Necessary and sufficient conditions for the well 1/(r(1 + r)³) to bind in two dimensions

In the continuum in two dimensions, H = −∇² − g v(r) (ħ = 1, mass ½), with v(r) = 1/(r(1 + r)³). For angular momenta m = 1, 2, 3, 4, 5, 6 and 10, bound the coupling at which the first bound state appears.

Bounds and their coefficients are rounded outwards (lower bounds down, sufficient couplings up). The table of lower bounds and the errors come from the printed numbers.

With t = ln r and λ = m, a sector binds exactly when some w(t), which stands for the radial function, has ∫(w′² + λ²w²) dt < g∫q w² dt, where q = r²v. Hölder's inequality and the sharp Sobolev inequality on the line then require g^p I(p) ≥ C(2λ)^(2p−1), with I(p) = ∫q^p dt and C = p^p Γ(p)²/((p − 1)^(p−1) Γ(2p)) (Glaser–Martin–Grosse–Thirring). p = 1 is Bargmann's condition.

I(1) = ∫ 1/(1 + r)³ dr = 1/2 = 0.5, so g ≥ 4λ
I(5/4) = ∫ r^(1/4)/(1 + r)^(15/4) dr ≈ 0.272422, so g ≥ 7.2974λ^(6/5)
I(3/2) = ∫ √r/(1 + r)^(9/2) dr = 16/105 ≈ 0.152381, so g ≥ 8.9514λ^(4/3)
I(2) = ∫ r/(1 + r)⁶ dr = 1/20 = 0.05, so g ≥ 10.327λ^(3/2)
I(3) = ∫ r²/(1 + r)⁹ dr = 1/168 ≈ 0.00595238, so g ≥ 10.654λ^(5/3)
I(4) = ∫ r³/(1 + r)¹² dr = 1/1320 ≈ 0.000757576, so g ≥ 10.342λ^(7/4)
I(6) = ∫ r⁵/(1 + r)¹⁸ dr = 1/74256 ≈ 0.0000134669, so g ≥ 9.6728λ^(11/6)
p → ∞ is Hardy's bound. q peaks at r ≈ 0.500, where dq/dr = −(2r − 1)/(1 + r)⁴ vanishes, and q ≤ 4/27 gives g ≥ 27λ²/4.

The resulting lower bounds on g are:
m | p = 1 | 5/4 | 3/2 | 2 | 3 | 4 | 6 | ∞
1 | 4.00 | 7.29 | 8.95 | 10.32 | 10.654 | 10.34 | 9.67 | 6.75
2 | 8.00 | 16.7 | 22.5 | 29.2 | 33.8 | 34.786 | 34.46 | 27.0
3 | 12.0 | 27.2 | 38.7 | 53.6 | 66.4 | 70.7 | 72.489 | 60.7
4 | 16.0 | 38.5 | 56.8 | 82.6 | 107 | 117.0 | 122.83 | 108
5 | 20.0 | 50.3 | 76.5 | 115 | 155 | 172 | 184.9 | 168
6 | 24.0 | 62.6 | 97.5 | 151 | 211 | 237 | 258.3 | 243
10 | 40.0 | 115 | 192 | 326 | 494 | 581 | 659 | 675

Any trial w gives a sufficient coupling, the left side's integral over the right's. Calogero's has a kink at r = R, and the Sobolev optimizers are smooth.
m = 1: min(r/R, R/r) with R = 0.48 gives 2/0.13129, or 15.3. sech²(ln(r/0.45)/2) gives (16/5)/0.298366, or 10.726.
m = 2: min(r/R, R/r)² with R = 0.49 gives 4/0.071356, or 56.1. sech³(2 ln(r/0.47)/3) gives (256/35)/0.209552, or 34.905.
m = 3: min(r/R, R/r)³ with R = 0.49 gives 6/0.048520, or 123.7. sech⁵(3 ln(r/0.48)/5) gives (1024/77)/0.1833793, or 72.5202.
m = 4: min(r/R, R/r)⁴ with R = 0.49 gives 8/0.036662, or 219. sech⁸(ln(r/0.48)/2) gives (262144/12155)/0.174188, or 123.82.
m = 5: min(r/R, R/r)⁵ with R = 0.49 gives 10/0.029434, or 340. sech⁸(5 ln(r/0.49)/8) gives (65536/2431)/0.143122, or 188.360.
m = 6: min(r/R, R/r)⁶ with R = 0.49 gives 12/0.024576, or 489. sech⁸(3 ln(r/0.49)/4) gives (393216/12155)/0.121112, or 267.11.
m = 10: min(r/R, R/r)¹⁰ with R = 0.49 gives 20/0.014788, or 1353. sech⁸(5 ln(r/0.5)/4) gives (131072/2431)/0.0743949, or 725.

A validated node count gives the true thresholds, and relative errors are measured from the middle of its interval. The table has them for the better upper bound and for the best finite p above. Its last columns share out the latter's loss, unless that is negligible, between the two inequalities, in the true state (uncertified).
m | between | upper bound's error | p | its error | Hölder's share | Sobolev's
1 | 10.6970 and 10.6971 | 0.27% | 3 | 0.40% | 63% | 37%
2 | 34.8575 and 34.8576 | 0.14% | 4 | 0.21% | 60% | 40%
3 | 72.51052 and 72.51053 | 0.013% | 6 | 0.030% | 69% | 31%
4 | 123.660 and 123.661 | 0.13% | 6 | 0.67% | 54% | 46%
5 | 188.3099 and 188.3100 | 0.027% | 6 | 1.8% | 53% | 47%
6 | 266.458 and 266.459 | 0.24% | 6 | 3.1% | 53% | 47%
10 | 714.0 and 714.1 | 1.5% | 6 | 7.7% | 53% | 47%